Ground-state bootstrap of a triangle of quartic oscillators

On the whole of ℝ³, with ħ = 1, H = 0.5p_x² + 0.5p_y² + 0.125p_z² + V and
  V = (x² + y² + z²) + (x⁴ + y⁴ + z⁴) + [(x² − y²)² + (y² − z²)²] + 0.5(x − z)².
Bound the ground energy E₀ on both sides.

Bounds, including derived ones, are rounded outwards (lower ones down, upper ones up). Widths, growth factors and percentages come from the printed numbers, and keep two significant digits.

Expanded, V = 2x⁴ − 2x²y² + 3y⁴ − 2y²z² + 2z⁴ + 1.5x² − xz + y² + 1.5z². The ground state is invariant under y → −y and (x, z) → (−x, −z). The partial derivatives of V are
  V_x = 8x³ − 4xy² + 3x − z
  V_y = −4x²y + 12y³ − 4yz² + 2y
  V_z = −4y²z + 8z³ − x + 3z
Stationarity, ⟨[H, O]⟩ = 0, gives
  O = xp_x: ⟨p_x²⟩ = 8⟨x⁴⟩ − 4⟨x²y²⟩ + 3⟨x²⟩ − ⟨xz⟩
  O = yp_y: ⟨p_y²⟩ = −4⟨x²y²⟩ + 12⟨y⁴⟩ − 4⟨y²z²⟩ + 2⟨y²⟩
  O = zp_z: ⟨p_z²⟩ = −16⟨y²z²⟩ + 32⟨z⁴⟩ − 4⟨xz⟩ + 12⟨z²⟩
  O = 0.25xp_z − zp_x: −8⟨x³z⟩ + 3⟨xy²z⟩ + 2⟨xz³⟩ − 0.25⟨x²⟩ − 2.25⟨xz⟩ + ⟨z²⟩ = 0
So E₀ = ⟨ε⟩, with ε = 6x⁴ − 6x²y² + 9y⁴ − 6y²z² + 6z⁴ + 3x² − 2xz + 2y² + 3z².

Every state has ⟨O†O⟩ ≥ 0, and the ground state also has ⟨O†[H, O]⟩ ≥ 0, as O cannot lower its energy. For O = ∂_x + W, with a polynomial W, these are ⟨P⟩ ≥ 0 and ⟨N⟩ ≥ 0, where
  P = xV_x + W² − W_x, N = ½V_xx − 2WV_x + 0.5W_x² + 0.5W_y² + 0.125W_z², and likewise in the other variables, with their own ⟨p²⟩ from above as the first term of P.

From below:
  O = ∂_x + 2x − 0.4z: P₁ = 8x⁴ − 4x²y² + 7x² − 2.6xz + 0.16z² − 2
  O = ∂_y + 1.9y: P₂ = −4x²y² + 12y⁴ − 4y²z² + 5.61y² − 1.9
  O = ∂_z − 0.4x + 3.5z: P₃ = −16y²z² + 32z⁴ + 0.16x² − 6.8xz + 24.25z² − 3.5
  ε − 0.5P₁ − 0.5P₂ − 0.125P₃ = 2x⁴ − 2x²y² + 3y⁴ − 2y²z² + 2z⁴ − 0.52x² + 0.15xz − 0.805y² − 0.11125z² + 2.3875
This equals 2.14 + vᵀGv, where the positive pivots of G's Gaussian elimination show that it is a sum of squares:
  v = (z², y², xz, x², 1), G = [2, −1, 0, −0.2, −0.055625; −1, 3, 0, −1, −0.4025; 0, 0, 0.4, 0, 0.075; −0.2, −1, 0, 2, −0.26; −0.055625, −0.4025, 0.075, −0.26, 0.2475], pivots ≈ 2.0, 2.5, 0.40, 1.5, 0.019
Hence E₀ ≥ 2.14.

From above:
  O = ∂_x + 3.23x − 0.155z: N₄ = −51.68x⁴ + 2.48x³z + 25.84x²y² − 1.24xy²z − 7.38x² + 7.39xz − 2y² − 0.31z² + 6.719453125
  O = ∂_y + 3.82y: N₅ = 30.56x²y² − 91.68y⁴ + 30.56y²z² − 2x² + 2.72y² − 2z² + 8.2962
  O = ∂_z − 0.155x + 5.22z: N₆ = −1.24xy²z + 2.48xz³ + 41.76y²z² − 83.52z⁴ − 0.31x² + 11.37xz − 2y² − 19.32z² + 4.9180625
  −ε − 0.19N₄ − 0.15N₅ − 0.12N₆ = 3.8192x⁴ − 0.4712x³z − 3.4936x²y² + 0.3844xy²z − 0.2976xz³ + 4.752y⁴ − 3.5952y²z² + 4.0224z⁴ − 1.2606x² − 0.7685xz − 1.788y² − 0.3227z² − 3.11129359375
This equals −4.04 + vᵀGv:
  v = (z², y², xz, x², 1), G = [4.0224, −1.7976, −0.1488, −0.6, −0.16135; −1.7976, 4.752, 0.1922, −1.7468, −0.894; −0.1488, 0.1922, 1.2, −0.2356, −0.38425; −0.6, −1.7468, −0.2356, 3.8192, −0.6303; −0.16135, −0.894, −0.38425, −0.6303, 0.92870640625], pivots ≈ 4.0, 3.9, 1.2, 2.7, 0.033
Hence E₀ ≤ 4.04.

Give weight 1 to x, y and z and weight 2 to each momentum. Both conditions, for all O up to a total weight, and stationarity, for products of two such O, form a semidefinite program in the moments. Its least and greatest ⟨H⟩ bound E₀, and its duals are checked exactly. The width between the bounds is relative to the zero-point energy, E₀ − min V ≈ 2.70.

constraints | free moments | lower | upper | width | seconds
⟨V⟩ with position moments only | 13 | 0 | none | — | 0.02
weight 2, without ⟨O†[H, O]⟩ ≥ 0 | 12 | 2.20 | none | — | 0.03
weight 2 (13 operators) | 12 | 2.20 | 3.77 | 0.58 | 0.05
weight 3 (32 operators) | 32 | 2.6974 | 2.750 | 0.019 | 0.1
weight 4 (71 operators) | 65 | 2.701626 | 2.70240 | 2.9×10⁻⁴ | 0.7
weight 5 (140 operators) | 129 | 2.70166052 | 2.7016621 | 5.9×10⁻⁷ | 7
weight 6 (259 operators) | 225 | 2.70166073 | 2.70166075 | 7.4×10⁻⁹ | 75

Trial states give E₀ ≤ 2.7103 (Hartree product) and E₀ ≤ 2.70166074 (24 oscillator states a variable). The bootstrap's upper bound passes the first at weight 4.

With constraints left out at weight 4, each bound's distance from the opposite end of the best interval, [2.70166073, 2.70166074], grows by the factor in brackets:

restriction | lower | upper
momenta appear in no product | 2.690 (×340) | 3.69 (×1300)
no product of two momenta | 2.70142 (×6.9) | 2.70259 (×1.3)
no O above weight 2 mixes variables | 2.674 (×800) | 2.764 (×84)
no O above weight 2 mixes three variables | 2.701623 (×1.1) | 2.70244 (×1.1)
⟨O†O⟩ only to weight 3 | 2.6978 (×110) | 2.716 (×19)

The same constraints bound other means. The further columns are uncertified.

mean of | certified at weight 4 | a loose optimum at weight 2, without ⟨O†[H, O]⟩ ≥ 0 | Hartree product state
x² | [0.19749, 0.19776] | 0.2559 | 0.20
y² | [0.19120, 0.19169] | 0.26 | 0.19
z² | [0.11610, 0.11622] | 0.15 | 0.11
x²y² | [0.03938, 0.03959] | 0.068 | 0.037
y²z² | [0.02298, 0.02310] | 0.039 | 0.022
xz | [0.01259, 0.01268] | 0.026 | 0 within 10⁻⁴
x⁴ | [0.10839, 0.10854] | 0.06549 | 0.11
p_x² | [1.28978, 1.29035] | 0.99 | 1.29

The loose optimum has ⟨x⁴⟩/⟨x²⟩² = 1.00, as if |x| took a single value, while the true ratio is in [2.771, 2.783]. A Gaussian with variances 0.19, 0.18 and 0.11 gives E₀ ≤ 2.7393, above the best upper bound by 1.4% of the zero-point energy. The harmonic approximation min V + ½Σω, with min V ≈ 0 and ω ≈ 0.80, 1.41, 1.76, gives 1.985, which is provably too low.